A ±J spin glass on the triangular lattice, repeating every 9 sites

The infinite triangular lattice consists of the integer points (x, y), with metric R² = x² + xy + y². Spins σ = ±1 have H = −Σ J σσ′, with bonds on the pairs at R² = 1. The couplings have periods (3,0) and (0,3). Counting x from 0 along each row, the rows y = 0 to 2 of a cell are abc, def, ghi. Two letters name a bond, which may cross into the next cell. Unless listed, J = 1.

Sample 1: J = −1 on ad, bc, bd, be, ce, cf, dg, di, fi, gh.
Sample 2: J = −1 on ag, ce, cf, gi.
Sample 3: J = −1 on ag, bc, gi.
Sample 4: J = −1 on df, ef, hi.

Bound each sample's ground-state energy per cell, E₀, over all configurations of the infinite lattice.

Per cell, E = −S + 2W, where S is the sum of the strengths |J|, and W is that sum over the broken (positive) terms. A loop with a negative product of J is frustrated: it must break a bond. If such loops are weighted so that those through each term add to at most its strength, their total weight is at most W. Those tried here repeat no letter, and loops must close in the infinite lattice.

Sample 1 has S = 27. Its shortest candidates have 3 terms (acf, adf, agh, bce, bci, deg, egh, fhi), and the best weights give W ≥ 5. Breaking af, bc, de, fh, gh in every cell would pay for these, but gives bdge no break. Allowing up to 4, 5 terms (24, 54 candidates) gives 11/2, 6.
The certificate puts weight 1 on agh, acf, bce, deg, bhfi, dfehi. So E₀ ≥ −27 + 2·6 = −15.
Setting σ = +1 only on d, e, f breaks af, bc, eg, eh, fh, gh, so W = 6 and E₀ = −15. The shortest loops proved 83% of W. A ground state can break terms with spare strength only at zero density, and here these are ab, ad, bd, cg, ci, gi.

Sample 2 has S = 27. Its shortest candidates have 3 terms (acf, acg, agh, bce, cgi, dgi), and the best weights give W ≥ 4.
The certificate puts weight 1 on agh, acf, bce, dgi. So E₀ ≥ −27 + 2·4 = −19.
Setting σ = +1 on the whole cell breaks ag, ce, cf, gi, so W = 4 and E₀ = −19. Strength is spare on ab, ad, bd, bh, bi, cg, ci, de, df, ef, eg, eh, fh, fi, hi.

Sample 3 has S = 27. Its shortest candidates have 3 terms (acg, agh, bce, bci, cgi, dgi), and the best weights give W ≥ 3.
The certificate puts weight 1 on agh, bce, dgi. So E₀ ≥ −27 + 2·3 = −21.
Setting σ = +1 on the whole cell breaks ag, bc, gi, so W = 3 and E₀ = −21. Strength is spare on ab, ac, ad, af, bd, bh, bi, cf, cg, ci, de, df, ef, eg, eh, fh, fi, hi.

Sample 4 has S = 27. Its shortest candidates have 3 terms (adf, bhi, cef, dfi, efh, fhi), and the best weights give W ≥ 3.
The certificate puts weight 1 on adf, cef, fhi. So E₀ ≥ −27 + 2·3 = −21.
Setting σ = +1 on the whole cell breaks df, ef, hi, so W = 3 and E₀ = −21. Strength is spare on ab, ac, ag, ah, bc, bd, be, bh, bi, cg, ci, de, dg, di, eg, eh, gh, gi.

All this took 0.2 s.